A three-state model of the C8–C9 π bond order in pyracylene, bounded by hand

Pyracylene, C₁₄H₈, has the SMILES C1=Cc2ccc3C=Cc4ccc1c2c34, whose order numbers its heavy atoms. It is held planar, with these (y, z) in Å and their images under y → −y and z → −z: C1 (0.68, 2.85), C3 (−1.18, 1.44), C4 (−2.37, 0.73), C13 (0, 0.68). Hydrogens lie on the outer bisectors, with C–H = 1.09 Å. Take the Coulomb Hamiltonian Ĥ of 8 of its 14 valence π electrons (84 electrons in all are frozen) in 8 orbitals: π₄² π₅² π₆² π₇² of Hartree–Fock (RHF) in 6-31G, and the lowest 4 of the 7 virtual π combinations closest to the STO-3G space. A is the C8–C9 π bond order, ½(u†v + v†u) summed over spin, for their atomic p_x orbitals u and v, averaged over its D₂h images. Atomic orbitals are the valence STO-3G functions, projected on all valence π orbitals, inactive ones included, and Löwdin-orthogonalized.

Keep only the RHF determinant Φ and the normalized parts π₅ π₆ → π₈ π₉ of ĤΦ and π₆ → π₁₀ of AΦ. In that order, rounding defines a finite model. With rows separated by semicolons, the energy above Φ's, in 0.01 Eh, is
H = [0, 7, 0; 7, 63, −1; 0, −1, 39],
and A = 0.28382 + 0.001B, with
B = [0, 0, 118; 0, 30, 0; 118, 0, −32].
Enclose ⟨B⟩ in the lowest eigenvector ψ of H, whose eigenvalue is E₀. Bounds are rounded outwards.

The bounds on s² and 2sΔ, and the second proof's energy U, are rounded up before they are used. Widths and the percentage come from the printed numbers.

Without its first row and column, H has Gershgorin discs that start at 63 − 1 = 62 and 39 − 1 = 38. By interlacing, its second eigenvalue is at least β = 38. The discs of B give −150 ≤ B ≤ 118. A trial vector with mean energy U and variance σ² is within an angle of ψ whose sine s obeys s² ≤ σ²/(σ² + (β − U)²). If B has mean b and variance Δ² in it, splitting ψ along and across it gives b − 2sΔ − s²(b + 150) ≤ ⟨B⟩ ≤ b + 2sΔ + s²(118 − b).

Φ itself has U = b = 0, σ² = 7² = 49 and Δ² = 118² = 13924. So s² ≤ 49/(49 + 38²) ≈ 0.0329, 2sΔ ≤ 42.9, and ⟨B⟩ lies in [−48, 47].

First-order perturbation theory gives (1, −7/63, 0/39), and 20 times that rounds to v = (20, −2, 0). Then v·v = 404, Hv = (−14, 14, 2) and Bv = (0, −60, 2360), so U = −308/404 ≈ −0.762376, σ² = 396/404 − U² ≈ 0.39898, b = 120/404 ≈ 0.297 and Δ² = 5573200/404 − b² ≈ 13790. So s² ≤ 0.39898/(0.39898 + 38.762²) ≈ 0.000266, 2sΔ ≤ 3.84, and ⟨B⟩ lies in [−3.6, 4.2].

Correcting each entry but the first by its residual over H_ii − U gives (20, −2 − 12.5/63.8, −2/39.8), and 5 times that rounds to v = (100, −11, 0). Then v·v = 10121, Hv = (−77, 7, 11) and Bv = (0, −330, 11800), so U = −7777/10121 ≈ −0.7684023, σ² = 6099/10121 − U² ≈ 0.012166, b = 3630/10121 ≈ 0.359 and Δ² = 139348900/10121 − b² ≈ 13770. So s² ≤ 0.012166/(0.012166 + 38.768²) ≈ 8.10×10⁻⁶, 2sΔ ≤ 0.668, and ⟨B⟩ lies in [−0.4, 1.1].

Correcting each entry but the first by its residual over H_ii − U gives (100, −11 + 1.5/63.8, −11/39.8), and 5 times that rounds to v = (500, −55, −1). Then v·v = 253026, Hv = (−385, 36, 16) and Bv = (−118, −1650, 59032), so U = −194496/253026 ≈ −0.76867990, σ² = 149777/253026 − U² ≈ 0.0010743, b = −27282/253026 ≈ −0.108 and Δ² = 3487513448/253026 − b² ≈ 13780. So s² ≤ 0.0010743/(0.0010743 + 38.769²) ≈ 7.15×10⁻⁷, 2sΔ ≤ 0.199, and ⟨B⟩ lies in [−0.31, 0.10].

A second proof needs no gap. If H + λB − L is positive, its mean in ψ gives λ⟨B⟩ ≥ L − E₀ ≥ L − U, with U = −0.76867 from the last v. Each L is just under the lowest eigenvalue of H + λB, found numerically, at the best of 12 round λ of each sign. For λ = 0.001 and L = −0.76935 that matrix is [0.76935, 7, 0.118; 7, 63.79935, −1; 0.118, −1, 39.73735]. Eliminating from the last row up, exactly but shown rounded, leaves [0.769, 7.002969; 7.002969, 63.774185], and finally 0.769 − 7.002969²/63.774185 ≈ 1×10⁻⁵. All pivots are positive, so ⟨B⟩ ≥ (−0.76935 + 0.76867)/0.001 = −0.68.

For λ = −0.001 and L = −0.76877 that matrix is [0.76877, 7, −0.118; 7, 63.73877, −1; −0.118, −1, 39.80077]. Eliminating from the last row up, exactly but shown rounded, leaves [0.76842, 6.997035; 6.997035, 63.713645], and finally 0.76842 − 6.997035²/63.713645 ≈ 5×10⁻⁶. All pivots are positive, so ⟨B⟩ ≤ (−0.76877 + 0.76867)/(−0.001) = 0.1.

The first proof's best interval is 1.9 times narrower than the second's. Together they put ⟨B⟩ in [−0.31, 0.1], and this model's ⟨A⟩ in [0.28351, 0.28392]. Diagonalization (uncertified) gives E₀ = −0.76871, a second eigenvalue of 39.0 against β = 38, and ⟨B⟩ = −0.287, of whose size the width is 143%. With all ¹Ag states of these orbitals, ⟨A⟩ would be 0.2987; the bounds cover neither the truncation nor the rounding.